Is Seidl's plan optimal for four particles with a Lorentzian repulsion?

On a continuous line, the unit cells from x = 0 to 9 have constant densities ρ = A 0.8, B 0.9, C 0.8, D 0.5, E 0.3, F 0.2, G 0.2, H 0.2, J 0.1. Pairs at distance d repel with w = 12.25/(d² + 12.25). V is the least mean repulsion of any plan, a joint distribution of the 4 positions with density ρ.

Bounds on V are rounded outwards (lower ones down, upper ones up), and percentages come from the printed numbers. Numbers after “at least” are rounded down, and those after “within” up, as is the constant κ.

With ∫xρ = 11.6 and ∫x²ρ ≈ 52.733, the mean d² of a pair is at most (2/3)(52.733 − 134.56/4) ≈ 12.73, which would need a fixed centre of mass. As w is falling and convex in d², V ≥ 2.942.

The running totals of ρ are 0.8, 1.7, 2.5, 3, 3.3, 3.5, 3.7, 3.9, 4. Seidl's plan puts particles where they reach t, t + 1, t + 2 and t + 3, for t uniform in (0, 1), moving linearly through
t | positions | repulsion, at the unrounded positions
0 | 0, 1.22, 2.38, 4 | 4.348
0.3 | 0.38, 1.56, 2.75, 5 | 4.058
0.5 | 0.63, 1.78, 3, 6 | 3.760
0.7 | 0.88, 2, 3.4, 7 | 3.487
0.8 | 1, 2.13, 3.6, 7.5 | 3.369
0.9 | 1.11, 2.25, 3.8, 8 | 3.254
1 | 1.22, 2.38, 4, 9 | 3.054
Integrating over t gives V ≤ 3.75371. The plan would be optimal if w were convex in d, but w is concave below d ≈ 2.02. The tangent at d = 3.5 stays under w down to 0, and using it on that stretch makes w convex and gives V ≥ 3.58566. The two differ because neighbours come within 1.13.

A plan on cell centres becomes a continuous one, with the same distances, when all particles slide together across their cells. This one gives V ≤ 3.777:
probability | cells | d | repulsion, rounded
0.2 | ABCF | 1, 2, 5, 1, 4, 3 | 0.925 + 0.754 + 0.329 + 0.925 + 0.434 + 0.576 = 3.943
0.3 | ABDE | 1, 3, 4, 2, 3, 1 | 0.925 + 0.576 + 0.434 + 0.754 + 0.576 + 0.925 = 4.190
0.2 | ACCG | 2, 2, 6, 0, 4, 4 | 0.754 + 0.754 + 0.254 + 1.000 + 0.434 + 0.434 = 3.630
0.1 | ACCH | 2, 2, 7, 0, 5, 5 | 0.754 + 0.754 + 0.200 + 1.000 + 0.329 + 0.329 = 3.366
0.1 | BBDH | 0, 2, 6, 2, 6, 4 | 1.000 + 0.754 + 0.254 + 0.754 + 0.254 + 0.434 = 3.450
0.1 | BBDJ | 0, 2, 7, 2, 7, 5 | 1.000 + 0.754 + 0.200 + 0.754 + 0.200 + 0.329 = 3.237

For a lower bound, take any plan and round each coordinate up or down at random, independently and without bias, to a mesh of spacing h. That adds a variance of h²/6 on average, so if w″ ≤ κ the repulsion rises by at most κh²/6 for each pair, or κh² in all. Here w″ peaks at d² = 12.25, and κ = 0.0409 suffices. Whatever the plan, each cell's weight goes equally to its ends, giving node occupations m. So for any potential u on the nodes, the rounded plan costs at least the mesh bound, Σmu + min(repulsion − Σu), minimized over all their configurations. For h = 1, with an optimal u rounded:
x = 0, 1, 2, 3, 4, 5, 6, 7, 8, 9: m = 0.4, 0.85, 0.85, 0.65, 0.4, 0.25, 0.2, 0.2, 0.15, 0.05; u = 1.278, 1.68, 1.867, 1.792, 1.549, 1.128, 0.733, 0.432, 0.198, 0
Rounded down, Σmu is 5.8552 and the minimum is −2.1522, with particles at 1, 1, 4 and 4.

Finer meshes, with upper bounds from sliding plans across cells of side h (the best of which stands for V in gap/V), give
h | nodes | mesh bound | κh², rounded up | V ≥ | V ≤ | gap/V | time
1 | 10 | 3.703 | 0.041 | 3.662 | 3.777 | 3.1% | 0.02 s
1/2 | 19 | 3.7289 | 0.0103 | 3.7186 | 3.7483 | 0.79% | 0.02 s
1/4 | 37 | 3.7366 | 0.0026 | 3.7340 | 3.7412 | 0.19% | 0.1 s
1/8 | 73 | 3.73846 | 0.00064 | 3.73782 | 3.73960 | 0.048% | 1 s
1/16 | 145 | 3.73892 | 0.00016 | 3.73876 | 3.73921 | 0.012% | 8 s

In the finest mesh plan, particles can coincide, and the centre of mass has variance 0.23, against 0.40 in Seidl's. A particle's mean distance to its nearest neighbour, by its cell, is (uncertified)
cell | A | B | C | D | E | F | G | H | J
Seidl's plan | 1.17 | 1.16 | 1.17 | 1.43 | 1.94 | 2.62 | 3.30 | 3.90 | 4.60
mesh plan | 1.35 | 0.59 | 0.58 | 1.50 | 1.38 | 2.99 | 3.54 | 4.05 | 4.75

The best of these bounds are 3.73876 ≤ V ≤ 3.73921, so Seidl's plan is too high by at least 0.38%. Changing the range in w = s/(d² + s), and taking the better of the mesh h = 1/8 and the bounds from Seidl's plan:
s | V ≥ | V ≤ | Seidl's plan | which is
1 | 1.1584 | 1.1585 | 1.1585 | optimal, as the tangent at d = 1 leaves w unchanged at all its distances
4 | 2.506318 | 2.509373 | 2.509591 | too high by at least 0.0086%
30.25 | 4.6096 | 4.6108 | 4.6403 | too high by at least 0.63%
110.25 | 5.4500 | 5.4506 | 5.4775 | too high by at least 0.49%